Building the Kantorovich potential of three electrons on 10 sites of a square lattice

A finite lattice model has three electrons, at most one per site. The sites are A (2,0), B (0,1), C (2,1), D (0,2), E (1,2), F (2,2), G (0,3), H (2,3), J (3,3), K (0,4):

      A
  B   C
  D E F
  G   H J
  K

The softened Coulomb pair energy 300/√(r² + 9) is rounded to w = 95, 90, 83, 80, 73, 71, 69, 64, 56 at squared distances r² = 1, 2, 4, 5, 8, 9, 10, 13, 20. The mean occupations are ρ = A 0.5, B 0.3, C 0.4, D 0.3, E 0.2, F 0.2, G 0.2, H 0.2, J 0.3, K 0.4. A plan is a mixture of configurations (lists of occupied sites) with these means, and V is the least mean repulsion of any plan. No quantum state with these occupations has less.

The pair energies are
   B  C  D  E  F  G  H  J  K
A 80 95 73 80 83 64 71 69 56
B    83 95 90 80 83 73 64 71
C       80 90 95 73 83 80 64
D          95 83 95 80 69 83
E             95 90 90 80 80
F                80 95 90 73
G                   83 71 95
H                      95 80
J                         69

Given any potential u on the sites, call a configuration's repulsion minus its sum of u its net energy. If c is the lowest of the 120 net energies, averaging gives V ≥ c + Σ u_i ρ_i. Start from u = 0. The lowest configuration is AJK, so V ≥ c = 69 + 56 + 69 = 194.

If every lowest configuration has at most k electrons in a set S, but ρ(S) > k, raising u on S by δ gains δ(ρ(S) − k), until a fuller configuration ties. Each step scans many sets for an S with a large gain. It lists the configurations that are lowest, then one that ties with them soonest and its present net energy.
1. S = BCDEFGH has ρ = 1.8 but gets none from AJK. AGJ has 1 there, at 204, so δ = 10. Now u = (0, 10, 10, 10, 10, 10, 10, 10, 0, 0), c = 194, V ≥ 212.
2. S = DEF has ρ = 0.7 but gets none from AGJ, AJK, BJK. ADJ has 1 there, at 211 − 10 = 201, so δ = 7. Now u = (0, 10, 10, 17, 17, 17, 10, 10, 0, 0), c = 194, V ≥ 216.9.
3. S = CE has ρ = 0.6 but gets none from ADJ, AGJ, AJK, BJK. BCK has 1 there, at 218 − 10 − 10 = 198, so δ = 4. Now u = (0, 10, 14, 17, 21, 17, 10, 10, 0, 0), c = 194, V ≥ 219.3.
4. S = CEFHJ has ρ = 1.3 but gets 1 from ADJ, AGJ, AJK, BCK, BJK. CDJ has 2 there, at 229 − 14 − 17 = 198, so δ = 4. Now u = (0, 10, 18, 17, 25, 21, 10, 14, 4, 0), c = 190, V ≥ 220.5.
5. S = BDEFGH has ρ = 1.4 but gets at most 1 from ADJ, AGJ, AJK, BCK, BJK, CDJ. ADH has 2 there, at 224 − 17 − 14 = 193, so δ = 3. Now u = (0, 13, 18, 20, 28, 24, 13, 17, 4, 0), c = 187, V ≥ 221.7.
6. S = ACEF has ρ = 1.3 but gets at most 1 from ADH, ADJ, AGJ, BCK, BFK, BJK, CDJ. AEK has 2 there, at 216 − 28 = 188, so δ = 1. Now u = (1, 13, 19, 20, 29, 25, 13, 17, 4, 0), c = 186, V ≥ 222.
7. S = ABCDEFG has ρ = 2.1 but gets 2 from ADH, ADJ, AEK, AFK, AGJ, BCK, BFK, CDJ, CEK. AFG has 3 there, at 227 − 1 − 25 − 13 = 188, so δ = 2. Now u = (3, 15, 21, 22, 31, 27, 15, 17, 4, 0), c = 182, V ≥ 222.2.
8. S = ABCEFHJ has ρ = 2.1 but gets 2 from ADH, ADJ, AEK, AFG, AFK, AGJ, BCK, BFK, CDJ, CEK. BEJ has 3 there, at 234 − 15 − 31 − 4 = 184, so δ = 2. Now u = (5, 17, 23, 22, 33, 29, 15, 19, 6, 0), c = 178, V ≥ 222.4.

The lowest configurations can now be mixed into ρ, and such a plan attains the bound:
probability | configuration | repulsion | sum of u
0.2 | ADH | 73 + 71 + 80 = 224 | 46
0.2 | BCK | 83 + 71 + 64 = 218 | 40
0.1 | AFG | 83 + 64 + 80 = 227 | 49
0.1 | AFK | 83 + 56 + 73 = 212 | 34
0.1 | AGJ | 64 + 69 + 71 = 204 | 26
0.1 | BEJ | 90 + 64 + 80 = 234 | 56
0.1 | CDJ | 80 + 80 + 69 = 229 | 51
0.1 | CEK | 90 + 64 + 80 = 234 | 56
Hence V = 0.2·224 + 0.2·218 + 0.1·227 + 0.1·212 + 0.1·204 + 0.1·234 + 0.1·229 + 0.1·234 = 222.4, which is 93.32 below the mean field, Σ_{i<j} w_ij ρ_i ρ_j = 315.72. Relative to that 93.32, the gap was 30% initially, 5.9% after step 2, 2.0% after step 4, 0.43% after step 6 and 0.21% after step 7.